Spectral gap of a quantum graph with ten vertices and 13 wires

The wires are AB, AC, AD, BH, CE, CH, FH of length 1; DE, DF, FG of length 2; BI, EG, GJ of length 4. The Hamiltonian is −d²/dx², with ψ continuous and outgoing slopes that add up to zero at each vertex, so λ₁ = 0. Bound the gap λ₂. Does an extra wire raise it or lower it?

Bounds are rounded outwards (lower ones down, upper ones up). Percentages and ratios come from the printed bounds.

Cutting BI or GJ disconnects the graph, so rearrangement compares it only with an interval of the same length 25 (Nicaise): λ₂ ≥ π²/625 ≥ 0.0157.

From above, take ψ linear on each wire, with A = −3, B = −4, C = −2, D = −2, E = −1, F = 0, G = 5, H = −2, I = −9, J = 12.

wire | ℓ | ∫ψ′² | ∫ψ | ∫ψ²
AB | 1 | 1 | −7/2 | 37/3
AC | 1 | 1 | −5/2 | 19/3
AD | 1 | 1 | −5/2 | 19/3
BH | 1 | 4 | −3 | 28/3
BI | 4 | 25/4 | −26 | 532/3
CE | 1 | 1 | −3/2 | 7/3
CH | 1 | 0 | −2 | 4
DE | 2 | 1/2 | −3 | 14/3
DF | 2 | 2 | −2 | 8/3
EG | 4 | 9 | 8 | 28
FG | 2 | 25/2 | 5 | 50/3
FH | 1 | 4 | −1 | 4/3
GJ | 4 | 49/4 | 34 | 916/3
all | 25 | 109/2 | 0 | 1730/3

Its mean is zero, so λ₂ ≤ (109/2)/(1730/3) = 327/3460 ≤ 0.09451.

On all such functions, ∫ψ′² − 0.093∫ψ² has the diagonal (2.907, 2.064, 2.907, 1.845, 1.533, 1.845, 0.69, 2.907, 0.126, 0.126) and the off-diagonals −1.0155 for ℓ = 1, −0.531 for ℓ = 2 and −0.312 for ℓ = 4. Of its pivots 2.91, 1.71, 2.48, 1.34, 0.745, 1.53, 0.285, −3.49, 0.124, 0.0023, one is negative, so these functions' gap exceeds 0.093. The rest of a general ψ vanishes at the vertices, adds its energy without a cross term, and costs at least π²/16. By Cauchy–Schwarz, 1/λ₂ ≤ 1/0.093 + 16/π², so λ₂ ≥ 0.08081. Dividing the wires into equal elements, the same two arguments give:

length | nodes | lower | upper | width/upper | time
1 | 22 | 0.08414 | 0.08488 | 0.87% | 3 ms
1/2 | 47 | 0.08424 | 0.08443 | 0.23% | 4 ms
1/4 | 97 | 0.084272 | 0.084318 | 0.055% | 8 ms
1/8 | 197 | 0.084277 | 0.084290 | 0.015% | 20 ms

On a wire of length ℓ, a solution of energy k² is fixed by its end values, which allows an exact count. The number of levels below k² is Σ⌊kℓ/π⌋ plus the number of negative Gaussian pivots of the vertex matrix with diagonal Σ cot kℓ and off-diagonals −1/sin kℓ.

Here every kℓ is below π, so only the pivots count.

k | pivots, A to J | count
0.29031 | 10.0, 5.91, 8.58, 4.68, 2.63, 5.35, 1.02, −10.5, 0.441, 1.7×10⁻⁶ | 1
0.29032 | 10.0, 5.91, 8.58, 4.68, 2.63, 5.35, 1.02, −10.5, 0.441, −9.7×10⁻⁵ | 2

The count alone gives 0.0842798 ≤ λ₂ ≤ 0.0842858, and its lower bound is 5.4 times the first one.

An extra wire adds both a connection and some length. The same count is repeated for four of the 45 pairs of vertices, starting where the trial ψ differs most.

added | ℓ | trial ψ at its vertices | new λ₂ ≥ | new λ₂ ≤ | change of midpoint
IJ | 1 | −9, 12 | 0.13181 | 0.13182 | +56%
IJ | 3 | −9, 12 | 0.098796 | 0.098797 | +17%
IJ | 8 | −9, 12 | 0.056405 | 0.056406 | −33%
EI | 1 | −1, −9 | 0.093774 | 0.093775 | +11%
EI | 3 | −1, −9 | 0.087729 | 0.087731 | +4.1%
EI | 8 | −1, −9 | 0.065297 | 0.065299 | −23%
BF | 1 | −4, 0 | 0.091391 | 0.091392 | +8.4%
BF | 3 | −4, 0 | 0.086426 | 0.086427 | +2.5%
BF | 8 | −4, 0 | 0.079459 | 0.079460 | −5.7%
AD | 1 | −3, −2 | 0.084218 | 0.084219 | −0.08%
AD | 3 | −3, −2 | 0.082598 | 0.082599 | −2.0%
AD | 8 | −3, −2 | 0.076546 | 0.076547 | −9.2%

Among these, the largest rise is 56%, for IJ of length 1, and the largest fall is 33%, for IJ of length 8.